Stretching zero-point energy of cyclopropylamine

Consider the 7 bonds to hydrogen of cyclopropylamine (SMILES NC1CC1), with the dihedral H–C–N–(lone pair) near 180°, leaving out all other motion: 1 is C–H (1.103 Å, a = 2 Å⁻¹); 2 and 3 are C–H (1.094 Å, a = 1.93 Å⁻¹); 4 and 5 are C–H (1.093 Å, a = 1.93 Å⁻¹); 6 and 7 are N–H (1.021 Å, a = 2.17 Å⁻¹). With Δrᵢ a bond's extension and aᵢ its Morse parameter, let xᵢ = aᵢΔrᵢ ∈ ℝ, pᵢ = −i∂/∂xᵢ and yᵢ = 1 − exp(−xᵢ). Wilson's kinetic matrix and B3LYP/def2-SVP force constants, rounded and without couplings under 0.4%, give symmetric matrices g and f. In cm⁻¹, H = p·gp + y·fy, with

p·gp = 72.5p₁² + 67.5(p₂² + p₃² + p₄² + p₅²) + 84.4(p₆² + p₇²) − 4.4(p₂p₄ + p₃p₅) − 3.3p₆p₇,
y·fy = 32100y₁² + 37400(y₂² + y₃²) + 37600(y₄² + y₅²) + 37000(y₆² + y₇²).

Bound its lowest eigenvalue E. All claims are about this model, not about experiment.

Bounds, including any figure marked "at least", are rounded outwards (lower ones down, upper ones up); within lower bounds, ε and d·η/2 are rounded up, and the bonds' energies down. The percentages below come from the printed numbers.

Uncoupled, each bond would be a Morse oscillator with energy √(gᵢᵢfᵢᵢ) − gᵢᵢ/4, in all 1507.4077 + 2·1571.9925 + 2·1576.2352 + 2·1746.0446 = 11295.9523. Since |2gᵢⱼpᵢpⱼ| ≤ ε(gᵢᵢpᵢ² + gⱼⱼpⱼ²) for ε = |gᵢⱼ|/√(gᵢᵢgⱼⱼ), and likewise for f, paying for the cross terms leaves the shares (1, 0.967, 0.967, 0.967, 0.967, 0.98, 0.98) of the gᵢᵢ and (1, 1, 1, 1, 1, 1, 1) of the fᵢᵢ. So E ≥ 1507.4 + 2·1546.11 + 2·1550.28 + 2·1728.7 = 11157.58, and with one quantum in bond 1 the next level is at least 14063.65.

Completing a square with any vector field F(x) gives p·gp ≥ div F − F·g⁻¹F. Take F = N(y − η) for a matrix N with diagonal d, so that div F = Σdᵢ(1 − yᵢ), and put η = f⁻¹d/2. What remains is a quadratic form, and

E ≥ tr N − d·η/2 whenever f − Nᵀg⁻¹N ⪰ 0.

For N = diag(1525.5, 1562.7, 1562.7, 1566.9, 1566.9, 1749.7, 1749.7) that matrix has the pivots 1.38, 1180, 1180, 4.50, 4.50, 713, 7.23, and E ≥ 11284.1 − 124.80. The choice N = √(gf) makes the matrix vanish. Its trace is half the sum of the harmonic frequencies 3051.1, 3129.5, 3129.5, 3233.6, 3233.6, 3499.6, 3568.7, which before their rounding is at least 11422.7630. It has d = (1525.53, 1588.66, 1588.66, 1592.90, 1592.90, 1767.06, 1767.06) and η = (0.0238, 0.0212, 0.0212, 0.0212, 0.0212, 0.0239, 0.0239), whose unrounded values give d·η/2 ≤ 127.8031.

From above, take the product of exp(−bᵢ(1 − mᵢ)xᵢ + bᵢyᵢ), with b = (21.04, 23.54, 23.54, 23.6, 23.6, 20.94, 20.94) and means ⟨y⟩ = m = (0.0238, 0.0212, 0.0212, 0.0212, 0.0212, 0.0239, 0.0239). Its energy is 5584.137 (kinetic) + 5583.947 (variances) + 127.868 (m·fm). Ritz's method multiplies it by polynomials in y. Each distance below is to the best opposite bound, 11294.967366 or 11294.967367, relative to the anharmonic correction 127.8031.

method | bound | distance | time
N diagonal | ≥ 11159.30 | 106% | 30 ms
N on bonds that meet (13 entries) | ≥ 11294.9599 | 0.0058% | 30 ms
N full (49 entries) | ≥ 11294.9599 | 0.0058% | 9 ms
degree 0 (1 function) | ≤ 11295.96 | 0.78% | 30 ms
degree 2 (36 functions) | ≤ 11294.982 | 0.011% | 30 ms
degree 4 (330 functions) | ≤ 11294.967381 | 1.2×10⁻⁵% | 50 ms
degree 6 (1716 functions) | ≤ 11294.967367 | 7.8×10⁻⁷% | 90 ms

Temple's inequality, with the variance 0.001093 at degree 6 and the next level's bound 14063.65, gives E ≥ 11294.967366. That beats the full N. So 11294.967366 ≤ E ≤ 11294.967367 for cyclopropylamine, and the uncoupled value is too high by at least 0.98.

Forcing some entries of N to zero, and maximizing its trace again, shows what the 5 kinds of pair with the largest |NᵢⱼNⱼᵢ| are worth; the loss is the fall in the lower bound. Couplings are relative to the geometric mean of the diagonal, and the correlation of the y's is the Ritz state's.

pairs | bonds | in g | in f | correlation | loss
(2,4) (3,5) | C–H, C–H | −0.033 | 0 | −0.016 | 100
(6,7) | N–H, N–H | −0.020 | 0 | −0.010 | 34
(1,2) (1,3) | C–H, C–H | 0 | 0 | 0.000 | <0.3
(1,4) (1,5) | C–H, C–H | 0 | 0 | 0.000 | <0.3
(1,6) (1,7) | C–H, N–H | 0 | 0 | 0.000 | <0.3

For other masses, recalculate the full N, and the Ritz value at degree 6 with b and m adapted to the new g. A deuteron on bond 1 makes g₁₁ = 39.07 and 10897.671 ≤ E ≤ 10897.680. A deuteron on bond 2 makes g₂₂ = 36.37 and 10879.928 ≤ E ≤ 10879.938. A deuteron on bond 4 makes g₄₄ = 36.37 and 10878.800 ≤ E ≤ 10878.809. A deuteron on bond 6 makes g₆₆ = 45.05 and 10828.621 ≤ E ≤ 10828.630. In this model deuterium therefore prefers bond 6 (N–H), by at least 50 cm⁻¹.

Gaps and ratios use the printed bounds unless stated. Intermediate decimals and uncertified values are each rounded from full precision. The final lower bound is from Temple's inequality.